Lehmann's bounds on two ¹A₁ levels of HeH₄⁴⁺ (trigonal bipyramid, R = 1 bohr)

Two electrons move in the continuum around fixed nuclei: He and H(1) are the poles of a trigonal bipyramid with every edge R, and H(2), H(3) and H(4) go round its equator, where R = 1. In atomic units Ĥ = h₁ + h₂ + 1/r₁₂, with h = −∇²/2 − 2/r_He − 1/r_H(1) − 1/r_H(2) − 1/r_H(3) − 1/r_H(4). Energies omit the nuclear repulsion, 6·1/1 + 3·2/1 + 2/1.633 ≈ 13.225. The point group is C3v, with He at (0, 0, 0.68), H(1) at (0, 0, −0.95) and H(2) at (0.58, 0, −0.14) and the others placed by symmetry. In the sector ¹A₁ (totally symmetric), the levels are E₀ ≤ E₁ ≤ …, with each multiplet counted once. Enclose the lowest few together.

Energy bounds are rounded outwards (lower ones and ρ down, upper ones up), and certified gaps are rounded up. The height above E₀ and its percentage come from the printed bounds.

The states of h below −0.92 are counted by the eigenvalues above 1 of its Birman–Schwinger kernel. Expanding that in 1925 Sturmians, with a bound on the rest, shows that eigenvalue number 30 is at most 0.944, so there are only 29: 10×a₁ + 9×e + a₂. Gaussian orbitals |i⟩ approximate those, and 4×a₁ + 3×e more allow for correlation. Bounds on their residuals prove h ≥ Σ eᵢ|i⟩⟨i| − 0.92(1 − P), where P projects on all 39. These are the main ones used below, with their radius about the centre of charge, their mean inverse distance from each kind of centre (which shows where they sit) and their e:

orbital | √⟨r²⟩ | ⟨1/r_He⟩ | ⟨1/r_H(1)⟩ | ⟨1/r_H(2)⟩ | e
1a₁ | 0.804 | 1.72 | 0.90 | 1.29 | −6.075
2a₁ | 1.10 | 1.42 | 1.24 | 1.01 | −4.189
3a₁ | 1.83 | 0.73 | 0.74 | 0.72 | −2.524
4a₁ | 1.8 | 0.82 | 0.85 | 0.70 | −2.268
5a₁ | 2.5 | 0.59 | 0.54 | 0.50 | −1.822
6a₁ | 3.5 | 0.40 | 0.38 | 0.40 | −1.339

Without repulsion a configuration has its bare energy, the sum of its e. A state with an electron outside P is only known to lie above −6.075 − 0.92 = −6.995, a ceiling on every bound from these orbitals. Bazley's projection restores part of the repulsion: by Cauchy–Schwarz, 1/r₁₂ is at least the operator that is (Q r₁₂ Q)⁻¹ on a set Q of configurations and 0 elsewhere, so that replacement lowers every level.

Alone in Q, a configuration is lifted by 1/⟨r₁₂⟩, which is less than its true ⟨1/r₁₂⟩, while the others stay at their bare energies. The lowest few are:

sector | configuration | bare | ⟨r₁₂⟩ | bare + 1/⟨r₁₂⟩ | ⟨1/r₁₂⟩
¹A₁ | (1a₁)² | −6.075 − 6.075 = −12.150 | 1.010 | −11.16 | 1.29
¹A₁ | 1a₁ 2a₁ | −6.075 − 4.189 = −10.264 | 1.056 | −9.32 | 1.28
¹A₁ | 1a₁ 3a₁ | −6.075 − 2.524 = −8.599 | 1.817 | −8.05 | 0.781
¹A₁ | (2a₁)² | −4.189 − 4.189 = −8.378 | 1.396 | −7.66 | 0.997
¹A₁ | 1a₁ 4a₁ | −6.075 − 2.268 = −8.343 | 1.793 | −7.79 | 0.741
¹A₁ | 1a₁ 5a₁ | −6.075 − 1.822 = −7.897 | 2.433 | −7.49 | 0.542
¹A₁ | 1a₁ 6a₁ | −6.075 − 1.339 = −7.414 | 3.374 | −7.12 | 0.413

That projection supplies a ρ ≤ Eₙ. Take the lowest n Ritz functions ψ of K correlated Gaussians, with upper bounds λ and residuals r = (Ĥ − λ)ψ. If their matrix of (Ĥ − x)(Ĥ − ρ) has k negative eigenvalues, then at least k levels lie between x and ρ, so Eₙ₋ₖ > x. That is Lehmann's bound. Even with half its kinetic energy, h is certified to stay above −8.1. So with T the electrons' kinetic energy and any s > 0, Ĥ + c ≥ (T + s)/2 for c = 16.2 + s/2. Dividing the product by Ĥ + c gives a weighted bound, in which (ρ + c)μ takes the place of ‖r‖² when x is near λ, for a certified μ ≥ 2⟨r|(T + s)⁻¹|r⟩. For comparison, "one by one" estimates the gap from applying that to single functions from the top down, each taking as its ρ the better of the result for the level above and Bazley's bound on it.

¹A₁ has 14·15/2 (a₁⊗a₁) + 12·13/2 (e⊗e) + 1·2/2 (a₂⊗a₂) = 184 configurations. With Q made from the lowest orbitals:

orbitals | size of Q | E₀ ≥ | E₁ ≥ | E₂ ≥
1 | 1 | −11.160 | −10.264 | −8.599
2 | 3 | −11.133 | −9.305 | −8.599
4 | 4 | −11.113 | −9.303 | −8.599
5 | 7 | −11.090 | −9.299 | −8.343
8 | 13 | −11.084 | −9.268 | −8.020
13 | 25 | −11.075 | −9.247 | −8.008
18 | 51 | −11.068 | −9.241 | −7.989
29 | 101 | −11.064 | −9.232 | −7.986
33 | 134 | −11.034 | −9.207 | −7.951
39 | 184 | −11.005 | −9.160 | −7.933

Take n = 2, ρ = −7.933, s = 5 and c = 18.7. In brackets is each Ritz value's gap to its weighted lower bound, with both rounded outwards:

K | λ₀ | λ₁ | seconds
8 | −10.908 (0.316) | −9.036 (0.922) | 0.5
16 | −10.938 (0.085) | −9.073 (0.307) | 1.2
32 | −10.948 (0.020) | −9.088 (0.078) | 3.5
64 | −10.9504 (0.0035) | −9.092 (0.013) | 12
128 | −10.95076 (0.00044) | −9.0927 (0.0018) | 50
256 | −10.950804 (0.000059) | −9.09281 (0.00023) | 210

At K = 256, the certified gaps compare with the estimates from the matrix's diagonal alone:

level | ‖r‖²/(ρ − λ) | unweighted gap | μ(ρ + c)/(ρ − λ) | weighted gap | one by one
E₀ | 0.140/3.017804 ≈ 0.046 | 0.047 | 1.65×10⁻⁵·10.767/3.017804 ≈ 5.9×10⁻⁵ | 0.000059 | 8.5×10⁻⁵
E₁ | 0.162/1.15981 ≈ 0.14 | 0.15 | 2.43×10⁻⁵·10.767/1.15981 ≈ 0.00023 | 0.00023 | 0.00023

level | leading configurations (uncertified) | best enclosure | height above E₀
E₀ | (1a₁)² 98% | [−10.950863, −10.950804] | —
E₁ | 1a₁ 2a₁ 95% | [−9.09304, −9.09281] | [1.857764, 1.858053] (±0.0078%)